Three different atoms in a one-dimensional trap

Atoms A, B and C of masses 1, 1 and 4 move on a continuous line, each in a harmonic trap with ħ = ω = 1. Pairs repel by gδ(x − x′), with g(AB) = 0, g(AC) = 5 and g(BC) = 3. E is the lowest level of odd parity of the internal motion, without the centre of mass's ½.

Bounds are rounded outwards (lower ones down, upper ones up). Gaps come from the printed numbers.

In mass-scaled coordinates this is a plane oscillator, where a pair of reduced mass μ makes a δ line of strength γ = g√μ: 5√(4/5) = 4.4721 for AC and 3√(4/5) = 2.6833 for BC. Each ordering fills a wedge of angle φ, with cos²φ = (1/2) × (4/5)/1² = 2/5 (50.768°) for BAC, cos²φ = (1/2) × (4/5)/1² = 2/5 (50.768°) for ABC and cos²φ = (4/5) × (4/5)/4² = 1/25 (78.463°) for ACB. Free levels are 2, 2, 4, 4, 4, 4, 6, 6, …, and hard cores on all three pairs give 1 + 180°/78.463° in ACB, so 2 ≤ E ≤ 3.295.

In the free states with (1, 0) and (0, 1) quanta along and across AB, √π V = 4.4721 × [[2/5, 0.4899], [0.4899, 3/5]] + 2.6833 × [[2/5, −0.4899], [−0.4899, 3/5]] ≈ [[2.862, 0.876], [0.876, 4.293]], with eigenvalues 2.446 and 4.709, so first order estimates 2 + 2.446/√π = 3.380, beyond even the hard-core value.

Weinstein weakens each line by letting it act on only n Hermite modes. With G their free resolvent, each negative eigenvalue of 1/γ + G(ε) is a level lifted above ε. Take ε = 2.53 and the mode x exp(−x²/2), which leaves 1.03 for the motion across. On one line G = Γ(−0.265)/2Γ(0.235) = −0.6073. Between lines whose directions differ by θ, √π G = Σⱼ C(2j, j) 4⁻ʲ cos²ʲ⁻¹θ (cos²θ − 2j sin²θ)/(2j + 2 − ε):
AC and BC, θ = 180° − 78.463°: −√(1/25) × [−1/0.53 − (47/50)/1.47 − (57/1000)/3.47 − 0.00286/5.47 − 0.000134/7.47 + …], so the whole series gives G = 0.2870.
On AC and BC, 1/γ + G = [[0.2236 − 0.6073, 0.2870], [0.2870, 0.3727 − 0.6073]], with eigenvalues −0.606 and −0.013. Of two free levels under 2.53, none can stay, so E ≥ 2.53. At 2.58, [[−0.284, 0.271], [0.271, −0.134]] lifts one of two, too few.

Rayleigh–Ritz with polynomials in each wedge's polar coordinates gives upper bounds. Gaps are relative to the shift from 2, about 0.539.
n | trial functions | lower | upper | gap | time
1 | 6 | 2.53 | 2.66 | 24% | 50 ms
2 | 18 | 2.5387 | 2.5410 | 0.43% | 50 ms
4 | 60 | 2.539027 | 2.539117 | 0.017% | 60 ms
8 | 126 | 2.539084 | 2.539100 | 0.0030% | 70 ms
16 | 270 | 2.5390956 | 2.5390986 | 0.00056% | 0.12 s
32 | 432 | 2.53909793 | 2.53909850 | 0.00011% | 0.21 s
So 2.53909793 ≤ E ≤ 2.53909850. Eight modes give 2.000 without AC (whose trial ⟨V⟩ is 0.047) and 2.000 without BC (whose trial ⟨V⟩ is 0.132).

The same methods enclose the other low levels of this symmetry.
level | free | bounds (lower at n = 8) | all cores hard
second | 2 | [2.937000, 2.937017] | 1 + 180°/50.768° ≈ 4.546 in BAC
third | 4 | [4.292656, 4.292659] | 1 + 180°/50.768° ≈ 4.546 in ABC
fourth | 4 | [4.492559, 4.492602] | 3 + 180°/78.463° ≈ 5.294 in ACB
fifth | 4 | [4.879570, 4.879624] | 1 + 360°/78.463° ≈ 5.588 in ACB
sixth | 4 | [5.066347, 5.066348] | 3 + 180°/50.768° ≈ 6.546 in BAC

Scaling all couplings:
g(AC), g(BC) | lower at n = 16 | upper
0.5, 0.3 | 2.1222026 | 2.1222027
2.5, 1.5 | 2.3994619 | 2.3994629
10, 6 | 2.6417157 | 2.6417223
50, 30 | 2.744199 | 2.744217